C₂¹¹⁺ at a bond length of 5, lowest δg state: bounding the mean distance from a nucleus from both sides by a moment bootstrap

An electron moves around two fixed nuclei on the z axis: A, of charge 6, at z = −2.5, and B, of charge 6, at z = 2.5. Its distances are a from A and b from B. E is the lowest level with angular momentum 2 about the z axis. In atomic units, without the constant Coulomb energy between A and B,
  H = −∇²/2 + V, with V = −6/a − 6/b.
Take it as known from a trial state that E ≤ −3.19728. The trial state's other means are not bounds, however. The task is to bound the mean distance from a nucleus in the exact state, without a basis set.

The configurations are |a − b| ≤ 5 ≤ a + b. Let c = (a² + b² − 25)/(2ab), the cosine of the angle between the directions to A and B. The lowest state is unique and has no nodes beyond those that its symmetry forces, so it is χ times a function of a and b that is symmetric in a and b, where χ = (x + iy)². As ∇²χ = 0, ∇²(χf) = χΔf, where Δf = ∇²f + 2∇χ·∇f/χ. Then
  |∇a|² = 1, |∇b|² = 1, ∇a·∇b = c, Δa = 6/a, Δb = 6/b.
The quantity to bound is the mean of O = a/2 + b/2. In the trial state, which comes from a large variational calculation, this mean is about 3.40 (computed).

Let ψ be the lowest state, ⟨X⟩ the mean of X with weight |ψ|², and g = ∇ ln(ψ/χ). For any function f, ⟨f(H − E)⟩ = 0, which after integrating by parts reads
  ⟨f|g|²/2 + f(V − E) − Δf/4⟩ = 0.
For any vector field Y, integrating by parts gives
  ⟨Y·g + div Y/2⟩ = 0,
where div includes the weight |χ|², so that div(h∇v) = ∇h·∇v + hΔv. Here Y and ∇f must stay bounded near the charges, have no jumps, and grow at most like a power, so that no boundary term is left. The bootstrap keeps a few of these identities, forgets that they come from a wave function, and allows any probability distribution of the configuration and of g that satisfies them. The bound is the most extreme mean of any allowed distribution. An identity that this distribution already satisfies can't improve it alone. One that it violates may not either, if other distributions tie with it. To prove a bound, add the identities with multipliers, so that f and Y become sums. Completing the square in g gives
  ⟨f(V − E) − Δf/4 + div Y/2 − |Y|²/(2f)⟩ ≤ 0, provided that f ≥ 0.
As f ≥ 0, this stays true with E raised to −3.19728. Call the function in these brackets U. Then if O + U ≥ C everywhere, ⟨O⟩ ≥ C, and if O − U ≤ C everywhere, ⟨O⟩ ≤ C. “Proved” means that this was verified rigorously for all configurations by Bernstein subdivision. Proved bounds are rounded outwards. Limits are for ε → 0⁺, and a vanishing probability can still add to a mean that is large there. The distributions are rounded, so they meet even the kept identities only to within about 3% of their terms.

Each round scans a list of 16 simple identities for single additions, taking each f with its matching Y. It also looks for groups, by adding all the identities up to some degree and, if they gain, dropping the least useful in turn. It sets aside additions that gain too little, are numerically doubtful, or would bring more than 6 new identities or 14 in all. Of the rest it keeps the one with the largest estimate of ln(old gap/new gap)/(n + 1), even if another has a better bound. Here n is the number of identities added, and the gap is to the trial state's mean of O. Any other additions shown are picked afterwards, and only if their bounds are worse and don't nearly tie. The tests on the distributions also come afterwards, and play no part in the choice.

First the lower bound. Start with (1) and (2):
  (1) f = 1: ⟨|g|²⟩/2 − 6⟨1/a⟩ − 6⟨1/b⟩ − E = 0.
  (2) Y = ∇a + ∇b: ⟨∇a·g⟩ + ⟨∇b·g⟩ + 3⟨1/a⟩ + 3⟨1/b⟩ = 0.
With f = 0.03 and Y = 0.09∇a + 0.09∇b, ⟨O⟩ ≥ 2.66 is proved.
The allowed distribution with the smallest ⟨O⟩ is about this one (computed), which no wave function has:
  probability 0.55 at a = 5.31, b = 0.31 (on the axis, on the side of B), with g = −3∇a − 3∇b
  probability 0.45 at a = 2.5, b = 2.5 (between A and B, in the midplane), with g = −3∇a − 3∇b

Round 1. Some of the candidate identities, tested on this distribution with E = −3.19728:
  (3) f = a + b: ⟨(a + b)|g|²⟩/2 − 3⟨1/a⟩/2 − 3⟨1/b⟩/2 − 12 − 6⟨a/b⟩ − 6⟨b/a⟩ − E⟨a + b⟩ = 0.
    Here the left side is 55.6 − 0.4 − 2.9 − 12.0 − 59.2 − 2.9 + 17.1 ≈ −4.7.
  (4) Y = a∇b + b∇a: ⟨b∇a·g⟩ + ⟨a∇b·g⟩ + 3⟨a/b⟩ + 3⟨b/a⟩ + ⟨c⟩ = 0.
    Here the left side is −1.0 − 17.5 + 29.6 + 1.4 + 0.1 ≈ 12.6.
Adding identities to those kept so far would give (computed):
  (3) and (4): ⟨O⟩ ≥ 3.06
Keep (3) and (4). Leaving one of them out would give, for example (computed):
  (3) alone: no gain (meaning under about 1% of what is left to gain)
With f = 0.17 + 0.05a + 0.05b and Y = (0.15 + 0.2b)∇a + (0.15 + 0.2a)∇b, ⟨O⟩ ≥ 3.05 is proved.
The allowed distribution with the smallest ⟨O⟩ is about this one (computed), which no wave function has:
  probability 0.48 at a = 5.76, b = 1.25 (on the side of B), with g = −0.768∇a − 2.5∇b
  probability 0.33 at a = 3.91, b = 1.21 (on the side of B), with g = −0.92∇a − 2.19∇b
  probability 0.19 at a = 4.45, b = 1.21 (on the side of B), with g = −0.865∇a − 2.3∇b

Round 2. Some of the candidate identities, tested on this distribution with E = −3.19728:
  (5) f = a² + b²: ⟨(a² + b²)|g|²⟩/2 − 7 − 6⟨a²/b⟩ − 6⟨a⟩ − 6⟨b²/a⟩ − 6⟨b⟩ − E⟨a² + b²⟩ = 0.
    Here the left side is 94 − 7 − 120 − 29 − 2 − 7 + 84 ≈ 13.
  (6) Y = a²∇a + b²∇b: ⟨a²∇a·g⟩ + ⟨b²∇b·g⟩ + 4⟨a⟩ + 4⟨b⟩ = 0.
    Here the left side is −34.4 − 3.5 + 19.6 + 4.9 ≈ −13.4.
  (7) Y = a²∇b + b²∇a: ⟨b²∇a·g⟩ + ⟨a²∇b·g⟩ + 3⟨a²/b⟩ + 3⟨b²/a⟩ + ⟨ac⟩ + ⟨bc⟩ = 0.
    Here the left side is −1.4 − 62.6 + 60.1 + 0.9 + 0.5 − 0.02 ≈ −2.5.
  (8) f = ab: ⟨ab|g|²⟩/2 − 3⟨a/b⟩/2 − 3⟨b/a⟩/2 − 6⟨a⟩ − 6⟨b⟩ − ⟨c⟩/2 − E⟨ab⟩ = 0.
    Here the left side is 20.4 − 6.0 − 0.4 − 29.4 − 7.4 + 0.01 + 19.3 ≈ −3.5.
  (9) Y = ab∇a + ab∇b: ⟨ab∇a·g⟩ + ⟨ab∇b·g⟩ + ⟨a(7 + c)⟩/2 + ⟨b(7 + c)⟩/2 = 0.
    Here the left side is −7.0 − 14.6 + 17.4 + 4.3 ≈ 0.1.
  (10) Y = a∇a + b∇b: ⟨a∇a·g⟩ + ⟨b∇b·g⟩ + 7 = 0.
    Here the left side is −5.58 − 2.83 + 7.00 ≈ −1.41.
  (11) f = a³ + b³: ⟨(a³ + b³)|g|²⟩/2 − 6⟨a⟩ − 6⟨b⟩ − 6⟨a³/b⟩ − 6⟨a²⟩ − 6⟨b³/a⟩ − 6⟨b²⟩ − E⟨a³ + b³⟩ = 0.
    Here the left side is 499 − 29 − 7 − 621 − 148 − 2 − 9 + 416 ≈ 99.
  (12) Y = a³∇b + b³∇a: ⟨b³∇a·g⟩ + ⟨a³∇b·g⟩ + 3⟨a³/b⟩ + 3⟨b³/a⟩ + 3⟨a²c⟩/2 + 3⟨b²c⟩/2 = 0.
    Here the left side is −2 − 338 + 311 + 1 + 8 − 0.02 ≈ −20.
  (13) Y = a³∇a + b³∇b: ⟨a³∇a·g⟩ + ⟨b³∇b·g⟩ + 9⟨a²⟩/2 + 9⟨b²⟩/2 = 0.
    Here the left side is −207 − 4 + 111 + 7 ≈ −93.
Adding identities to those kept so far would give (computed):
  (5), (6) and (7): ⟨O⟩ ≥ 3.18
  (8) and (9): no gain
  (10): ⟨O⟩ ≥ 3.10
  (11), (12) and (13): ⟨O⟩ ≥ 3.17
Keep (5), (6) and (7). Leaving one of them out would give, for example (computed):
  (5) and (6) alone: ⟨O⟩ ≥ 3.15
With f = 0.98 − 0.13a − 0.13b + 0.03a² + 0.03b² and Y = (0.7 − 0.07b − 0.005a² + 0.07b²)∇a + (0.7 − 0.07a + 0.07a² − 0.005b²)∇b, ⟨O⟩ ≥ 3.17 is proved.
The allowed distribution with the smallest ⟨O⟩ is about this one (computed), which no wave function has:
  probability 0.72 at a = 5.1, b = 1.6 (on the side of B), with g = −0.66∇a − 2.23∇b
  probability 0.16 at a = 4.56, b = 1.23 (on the side of B), with g = −0.687∇a − 2.04∇b
  probability 0.12 at a = 3.9, b = 1.1 (between A and B, on the side of B), with g = −0.768∇a − 1.81∇b
  probability 0.063ε at a = 5 + ε, b = ε (at B), with g = −0.53∇a − 1.94∇b

Round 3. Some of the candidate identities, tested on this distribution with E = −3.19728:
  (10) as above.
    Here the left side is −3.87 − 3.24 + 7.00 ≈ −0.11.
  (9) as above.
    Here the left side is −6.4 − 16.2 + 17.1 + 5.2 ≈ −0.3.
Adding identities to those kept so far would give (computed):
  (10): ⟨O⟩ ≥ 3.250
  (9): ⟨O⟩ ≥ 3.186
Keep (10). With f = 3.773 − 0.644a − 0.644b + 0.074a² + 0.074b² and Y = (3.39 − a − 0.03b + 0.093a² + 0.05b²)∇a + (3.39 − 0.03a − b + 0.05a² + 0.093b²)∇b, ⟨O⟩ ≥ 3.242 is proved.
The allowed distribution with the smallest ⟨O⟩ is about this one (computed), which no wave function has:
  probability 0.869 at a = 4.71, b = 1.51 (on the side of B), with g = −0.51∇a − 1.94∇b
  probability 0.062 at a = 4.8, b = 4.8 (in the midplane), with g = −1.74∇a − 1.74∇b
  probability 0.04 at a = 6.6, b = 1.6 (on the axis, on the side of B), with g = −0.48∇a − 2.1∇b
  probability 0.029 at a = 5.4, b = 0.4 (on the axis, on the side of B), with g = −0.32∇a − 1.95∇b

Round 4. Some of the candidate identities, tested on this distribution with E = −3.19728:
  (13) as above.
    Here the left side is −97 − 24 + 105 + 16 ≈ 0.
  (14) f = a²b + ab²: ⟨(a²b + ab²)|g|²⟩/2 − 3⟨a²/b⟩/2 − 7⟨a⟩/2 − 3⟨b²/a⟩/2 − 7⟨b⟩/2 − 6⟨a²⟩ − 12⟨ab⟩ − ⟨ac⟩ − 6⟨b²⟩ − ⟨bc⟩ − E⟨a²b + ab²⟩ = 0.
    Here the left side is 149 − 24 − 17 − 1 − 6 − 140 − 97 − 0.4 − 21 − 0.2 + 179 ≈ 21.
  (8) as above.
    Here the left side is 20.1 − 5.0 − 0.5 − 28.9 − 10.1 − 0.03 + 25.9 ≈ 1.5.
  (9) as above.
    Here the left side is −7.6 − 16.7 + 17.0 + 6.0 ≈ −1.3.
Adding identities to those kept so far would give (computed):
  (13) and (14): ⟨O⟩ ≥ 3.280
  (8) and (9): ⟨O⟩ ≥ 3.275
  (9): ⟨O⟩ ≥ 3.272
Keep (13) and (14). Leaving one of them out would give, for example (computed):
  (14) alone: ⟨O⟩ ≥ 3.267
With f = 6.704 − 1.234a − 1.234b + 0.096a² + 0.096b² + 0.004a²b + 0.004ab² and Y = (5.91 − 2a − 0.37b + 0.255a² + 0.05b² − 0.01a³)∇a + (5.91 − 0.37a − 2b + 0.05a² + 0.255b² − 0.01b³)∇b, ⟨O⟩ ≥ 3.278 is proved.

Now the upper bound. Start with (1) and (2).
No bound is found with these alone, so the search first adds (5), (6) and (7).
With f = −0.35 + 0.07a² + 0.07b² and Y = (−0.2 + 0.01a² + 0.12b²)∇a + (−0.2 + 0.12a² + 0.01b²)∇b, ⟨O⟩ ≤ 3.535 is proved.
The allowed distribution with the largest ⟨O⟩ is about this one (computed), which no wave function has:
  probability 0.87 at a = 5.51, b = 1.88 (on the side of B), with g = −0.26∇a − 1.72∇b
  probability 0.13 at a = 3.95, b = 1.05 (between A and B, on the side of B), with g = −0.11∇a − 2.05∇b
  probability 0.042ε at a = 5 + ε, b = ε (at B), with g = −0.036∇a − 2∇b

Round 1. Some of the candidate identities, tested on this distribution with E = −3.19728:
  (4) as above.
    Here the left side is −1.37 − 9.78 + 9.75 + 0.99 + 0.24 ≈ −0.17.
  (10) as above.
    Here the left side is −3.79 − 3.26 + 7.00 ≈ −0.05.
  (8) as above.
    Here the left side is 16.4 − 4.9 − 0.5 − 31.8 − 10.6 − 0.1 + 30.5 ≈ −1.0.
  (9) as above.
    Here the left side is −8.0 − 17.6 + 19.3 + 6.5 ≈ 0.2.
  (11) as above.
    Here the left side is 273 − 32 − 11 − 542 − 171 − 7 − 19 + 510 ≈ 1.
  (12) as above.
    Here the left side is −5 − 282 + 271 + 3 + 14 + 2 ≈ 3.
  (3) as above.
    Here the left side is 12.2 − 0.3 − 0.9 − 12.0 − 19.5 − 2.0 + 22.6 ≈ 0.1.
Adding identities to those kept so far would give (computed):
  (4), (8), (9), (10), (11) and (12): ⟨O⟩ ≤ 3.434
  (3), (4) and (10): ⟨O⟩ ≤ 3.506
  (10): no gain
Keep (4), (8), (9), (10), (11) and (12). Leaving one of them out would give, for example (computed):
  (4), (8), (9), (10) and (11) alone: ⟨O⟩ ≤ 3.466
  (4), (8), (10), (11) and (12) alone: ⟨O⟩ ≤ 3.456
With f = −0.399 − 0.0387a² + 0.052ab − 0.0387b² + 0.018a³ + 0.018b³ and Y = (0.178 − 0.23a − 0.3b + 0.052a² + 0.07ab − 0.049b² + 0.036b³)∇a + (0.178 − 0.3a − 0.23b − 0.049a² + 0.07ab + 0.052b² + 0.036a³)∇b, ⟨O⟩ ≤ 3.436 is proved.
One more round was tried, but did not end in a better proved bound.

Together, 3.278 ≤ ⟨O⟩ ≤ 3.436.